A quantum dot of 23 unit cubes in four layers

Layer 1:
· · · · ·
· · A · ·
· B · · ·
C D · · ·

Layer 2:
· · · · ·
E · F G H
I J K L ·
M · N O ·

Layer 3:
P · · · ·
Q R · S ·
T U · · ·
· V · · ·

Layer 4:
W · · · ·
· · · · ·
· · · · ·
· · · · ·

Layers are stacked along z, with x to the right and y up the page. Bound the lowest eigenvalue λ of the continuum −∇² in the union of A to W, with ψ = 0 on its surface. Which shared faces matter most to the lower bound?

Bounds are rounded outwards (lower ones down, upper ones up). Gaps and losses come from the printed bounds.

Enlarging the dot lowers λ, so the enclosing 5×4×4 box gives λ ≥ π²(1/25 + 1/16 + 1/16) ≥ 1.628. The ball of the same volume 23, with a radius just under 1.7642, lies lower too (Faber–Krahn), so λ ≥ π²/1.7642² ≥ 3.171. Along a wall-to-wall chord of length ℓ, the kinetic energy is at least π²/ℓ² per unit probability. Summed over the axis-parallel chords through a point, 1/ℓ² is 1/16 + 1/9 + 1/4 = 61/144 in I; 1/9 + 1/9 + 1/4 = 17/36 in F, G and U; 1/9 + 1/4 + 1/4 = 11/18 in Q and T; 1/16 + 1/9 + 1 = 169/144 in J, K and L; 1/9 + 1/4 + 1 = 49/36 in B, E, M, N, O, P and R; 1/4 + 1/4 + 1 = 3/2 in C and D; and no less in A, H, S, V and W. So λ ≥ 61π²/144 ≥ 4.180.

A plane section, which costs at least its own lowest level (certified separately), can replace two of the chords. Each cube then pays for its section and for the chord normal to it.

normal | sections and their lower bounds | a cheapest cube | λ ≥
x | CEIMPQTW 4.45; BDJRUV 7.94; AFKN, GLOS 9.35; H 19.73 | I: 4.45 + π²/16 | 5.06
y | BIJKLTU 4.30; AFGHS 7.68; CDM, EQR 9.58; NO, PW 12.33; V 19.73 | I: 4.30 + π²/9 | 5.39
z | EFGHIJKLMNO 3.19; PQRTUV 4.49; BCD 9.58; A, S, W 19.73 | J: 3.19 + π²/9 | 4.28

The inscribed 2×3×1 box FGKLNO gives λ ≤ 49π²/36 ≤ 13.44. A better trial state mixes the normalized ground states of four boxes, each extended by zero: u₁ on EIQT (1×2×2, level 14.81), u₂ on IJTU (2×1×2, level 14.81), u₃ on QRTU (2×2×1, level 14.81) and u₄ on PQT (1×3×1, level 20.84). Where they overlap, (∫uᵢuⱼ, ∫∇uᵢ·∇uⱼ) is (0.360, 2.67) for u₁u₂, u₁u₃ and u₂u₃; (0.487, 6.53) for u₁u₄ and u₃u₄; (0.130, 0.778) for u₂u₄. These are rounded to the safe side, and ψ = 10u₁ + 10u₂ + 10u₃ − u₄ has ∫ψ² ≥ 494.92 and ∫|∇ψ|² ≤ 5789.08, so λ ≤ 11.70.

Hersch's method gives each shared face its own number p, and adds p∫ψ² over that face to the energy on one side and −p∫ψ² on the other, which changes nothing in total. Each cube then separates into intervals with these Robin coefficients at their ends (∞ at walls), and λ is at least the lowest cube's level. The table gives each interval's two coefficients and its ground state, with rounded constants and coordinates measured within the cube, and adds up the exact levels, each rounded down.

cube | x ends: ground state | y | z | level ≥
A | (∞, ∞): sin(πx) | (∞, ∞): sin(πy) | (∞, −3.3): sinh(3.29z) | 9.86 + 9.86 − 10.83 = 8.89
B | (∞, ∞): sin(πx) | (1.4, ∞): sin(2.15(1−y)) | (∞, −2.4): sinh(2.36z) | 9.86 + 4.61 − 5.56 = 8.91
C | (∞, 0.8): sin(1.96x) | (∞, ∞): sin(πy) | (∞, −2.2): sinh(2.14z) | 3.83 + 9.86 − 4.58 = 9.11
D | (−0.8, ∞): sin(0.759(1−x)) | (∞, −1.4): sinh(1.14y) | (∞, ∞): sin(πz) | 0.57 − 1.31 + 9.86 = 9.12
E | (∞, ∞): sin(πx) | (−1.1, ∞): sinh(0.553(1−y)) | (∞, −1.2): sinh(0.790z) | 9.86 − 0.31 − 0.63 = 8.92
F | (∞, 1.3): sin(2.12x) | (−1.5, ∞): sinh(1.29(1−y)) | (3.3, ∞): sin(2.49(1−z)) | 4.49 − 1.66 + 6.22 = 9.05
G | (−1.3, 3.3): sinh(1.19(1−x) + 0.38) | (1, ∞): sin(2.03(1−y)) | (∞, 3.3): sin(2.49z) | −1.43 + 4.11 + 6.22 = 8.90
H | (−3.3, ∞): sinh(3.29(1−x)) | (∞, ∞): sin(πy) | (∞, ∞): sin(πz) | −10.83 + 9.86 + 9.86 = 8.89
I | (∞, 1): sin(2.03x) | (2.5, 1.1): sin(1.60y + 0.57) | (∞, −0.1): sin(1.50z) | 4.11 + 2.56 + 2.26 = 8.93
J | (−1, 1.9): sinh(0.882(1−x) + 0.50) | (∞, ∞): sin(πy) | (2.4, −0.8): sinh(0.458z + 0.19) | −0.78 + 9.86 − 0.21 = 8.87
K | (−1.9, 0.8): cosh(1.93(1−x) + 0.44) | (2.5, 1.5): cos(1.70y − 0.97) | (∞, ∞): sin(πz) | −3.74 + 2.88 + 9.86 = 9.00
L | (−0.8, ∞): sin(0.759(1−x)) | (0, −1): cosh(1.20y) | (∞, ∞): sin(πz) | 0.57 − 1.44 + 9.86 = 8.99
M | (∞, ∞): sin(πx) | (∞, −2.5): sinh(2.46y) | (2.2, ∞): sin(2.33(1−z)) | 9.86 − 6.08 + 5.41 = 9.19
N | (∞, 1.9): sin(2.27x) | (∞, −2.5): sinh(2.46y) | (∞, ∞): sin(πz) | 5.14 − 6.08 + 9.86 = 8.92
O | (−1.9, ∞): sinh(1.80(1−x)) | (∞, 0): sin(πy/2) | (∞, ∞): sin(πz) | −3.24 + 2.46 + 9.86 = 9.08
P | (∞, ∞): sin(πx) | (−2.7, ∞): sinh(2.67(1−y)) | (∞, 3.3): sin(2.49z) | 9.86 − 7.16 + 6.22 = 8.92
Q | (∞, 1.2): sin(2.09x) | (−0.6, 2.7): sin(0.529(1−y) + 0.19) | (1.2, ∞): sin(2.09(1−z)) | 4.37 + 0.28 + 4.37 = 9.02
R | (−1.2, ∞): sinh(0.790(1−x)) | (−1.1, ∞): sinh(0.553(1−y)) | (∞, ∞): sin(πz) | −0.63 − 0.31 + 9.86 = 8.92
S | (∞, ∞): sin(πx) | (∞, ∞): sin(πy) | (−3.3, ∞): sinh(3.29(1−z)) | 9.86 + 9.86 − 10.83 = 8.89
T | (∞, 0.1): sin(1.63x) | (∞, 0.6): sin(1.88y) | (0.1, ∞): sin(1.63(1−z)) | 2.66 + 3.53 + 2.66 = 8.85
U | (−0.1, ∞): sin(1.50(1−x)) | (3.3, 1.1): sin(1.68y + 0.47) | (0.8, ∞): sin(1.96(1−z)) | 2.26 + 2.82 + 3.83 = 8.91
V | (∞, ∞): sin(πx) | (∞, −3.3): sinh(3.29y) | (∞, ∞): sin(πz) | 9.86 − 10.83 + 9.86 = 8.89
W | (∞, ∞): sin(πx) | (∞, ∞): sin(πy) | (−3.3, ∞): sinh(3.29(1−z)) | 9.86 + 9.86 − 10.83 = 8.89

Hence λ ≥ 8.85, set by T, which beats the planes' 5.39. Subdividing tightens this. Each row below uses the optimal p on its grid for the lower bound, and Rayleigh–Ritz with piecewise triquadratic functions for the upper one. Graded parts grow as 1:3:5 from both ends.

parts per side | numbers p | functions | lower | upper | gap/upper | time
1 | 28 | 56 | 8.93 | 10.45 | 15% | 10 ms
2 equal | 388 | 888 | 9.24 | 10.17 | 9.1% | 60 ms
4 equal | 3760 | 9296 | 9.61 | 10.07 | 4.6% | 0.7 s
4 graded | 3760 | 9296 | 9.73 | 10.04 | 3.1% | 0.7 s
6 graded | 13428 | 34056 | 9.86 | 10.02 | 1.6% | 6.0 s

The undivided cubes give 8.934 with optimal p. Here one face at a time is held at p = 0, a plain Neumann cut, and the others are re-optimized.

face | size of its best p | λ ≥ | loss
U–V | 3.30 | 8.463 | 0.471
I–M | 2.56 | 8.507 | 0.427
E–Q | 1.22 | 8.653 | 0.281
Q–R | 1.21 | 8.655 | 0.279
I–J | 0.93 | 8.667 | 0.267
J–U | 0.85 | 8.711 | 0.223
R–U | 1.09 | 8.735 | 0.199
E–I | 1.08 | 8.739 | 0.195
P–Q | 2.70 | 8.757 | 0.177
Q–T | 0.66 | 8.777 | 0.157
B–J | 2.41 | 8.828 | 0.106
J–K | 1.93 | 8.843 | 0.091
C–M | 2.25 | 8.887 | 0.047
P–W | 3.30 | 8.911 | 0.023

No other face costs more than the last row.